The size of the ground state of a power plus a logarithm, from energies alone

In the continuum in three dimensions, H = −∇² + V(r) (ħ = 1, mass ½), with V(r) = r + 0.2 ln r. Without its wavefunction, bound the ground state's kinetic energy ⟨T⟩, ⟨r²⟩, ⟨1/r⟩, the probability P of r < 2.5, and the polarizability α, defined by the second-order shift −½αF² under a potential Fz. Each gap is relative to the middle of its interval.

Bounds are rounded outwards (lower ones down, upper ones up), and the least transition energy Δ is rounded down. Gaps and other percentages come from the printed numbers.

Validated node counts give 2.3999329 < E < 2.399933 for the ground state, and put the lowest p level above 3.5068726. So every dipole transition costs at least Δ = 1.10693. The Thomas–Reiche–Kuhn sum Σ(Eₙ − E)|⟨n|z|0⟩|² = 1 then gives ⟨r²⟩ ≤ 3/Δ ≤ 2.7102 and ⟨T⟩ ≥ 3Δ/4 ≥ 0.83019 (Bertlmann–Martin).

For any f, the ground-state energy E(δ) of H + δf is concave in δ, with slope ⟨f⟩ at 0. So ⟨f⟩ lies between (E(δ) − E)/δ and (E − E(−δ))/δ, which need only lower bounds on E(±δ) and the upper bound on E. A numerical wavefunction was used to choose the size of δ, but any δ gives valid bounds.

For f = T, which changes the mass:
δ | E(δ) above | lower | E(−δ) above | upper | gap
0.1 | 2.48189 | 0.819 | 2.31206 | 0.879 | 7.1%
0.02 | 2.416766 | 0.841 | 2.382864 | 0.854 | 1.5%
0.004 | 2.4033181 | 0.8462 | 2.3965383 | 0.8487 | 0.30%

For f = r², H − δf is unbounded below, which gives no upper bound:
δ | E(δ) above | lower
0.05 | 2.52761 | 2.55
0.01 | 2.426531 | 2.659
0.002 | 2.4053004 | 2.6837

For f = 1/r:
δ | E(δ) above | lower | E(−δ) above | upper | gap
0.1 | 2.48638 | 0.864 | 2.31155 | 0.884 | 2.3%
0.02 | 2.4173755 | 0.8721 | 2.3824134 | 0.8760 | 0.45%
0.004 | 2.4034276 | 0.87365 | 2.3964352 | 0.87445 | 0.092%

For P, f is 1 inside r = 2.5 and 0 outside:
δ | E(δ) above | lower | E(−δ) above | upper | gap
0.1 | 2.491496 | 0.9156 | 2.307843 | 0.9209 | 0.58%
0.02 | 2.4182894 | 0.9178 | 2.3815555 | 0.9189 | 0.12%
0.004 | 2.4036059 | 0.91822 | 2.3962591 | 0.91848 | 0.028%

From ⟨T⟩ ≤ 0.8487, Heisenberg's inequality gives ⟨r²⟩ ≥ 2.25/⟨T⟩ ≥ 2.6511, and its Coulomb version gives ⟨1/r⟩ ≤ √⟨T⟩ ≤ 0.92125. The first is exact for a Gaussian and the second for an exponential. At the uncertified true values, ⟨T⟩ ≈ 0.84748, ⟨r²⟩ ≈ 2.6899 and ⟨1/r⟩ ≈ 0.87405, these two inequalities miss by 1.3% and 5.3%, while the sum rule misses ⟨r²⟩ by 0.75% and ⟨T⟩ by 2.0%.

Altogether 2.6837 ≤ ⟨r²⟩ ≤ 2.7102. Since α = 2Σ|⟨n|z|0⟩|²/(Eₙ − E), Cauchy–Schwarz with the sum rule gives α ≥ ⟨r²⟩²/4.5 ≥ 1.600 (Kirkwood), and replacing each denominator by Δ gives α ≤ 2⟨r²⟩/(3Δ) ≤ 1.633.

The same steps for other parameters, each with its own small δ:
- V = r + ln r has Δ = 1.4657 and 1.099 ≤ ⟨T⟩ ≤ 1.147, so 1.961 ≤ ⟨r²⟩ ≤ 2.047, which miss the uncertified 2.0163 by 2.7% and 1.5%. Concavity gives ⟨r²⟩ ≥ 2.012, so 0.899 ≤ α ≤ 0.932.
- V = r + 4 ln r has Δ = 3.0065 and 2.254 ≤ ⟨T⟩ ≤ 2.448, so 0.9191 ≤ ⟨r²⟩ ≤ 0.9979, which miss the uncertified 0.96642 by 4.9% and 3.3%. Concavity gives ⟨r²⟩ ≥ 0.9646, so 0.206 ≤ α ≤ 0.222.
- V = r + 15 ln r has Δ = 9.3081 and 6.981 ≤ ⟨T⟩ ≤ 7.765, so 0.2897 ≤ ⟨r²⟩ ≤ 0.3223, which miss the uncertified 0.30859 by 6.1% and 4.4%. Concavity gives ⟨r²⟩ ≥ 0.3080, so 0.0210 ≤ α ≤ 0.0231.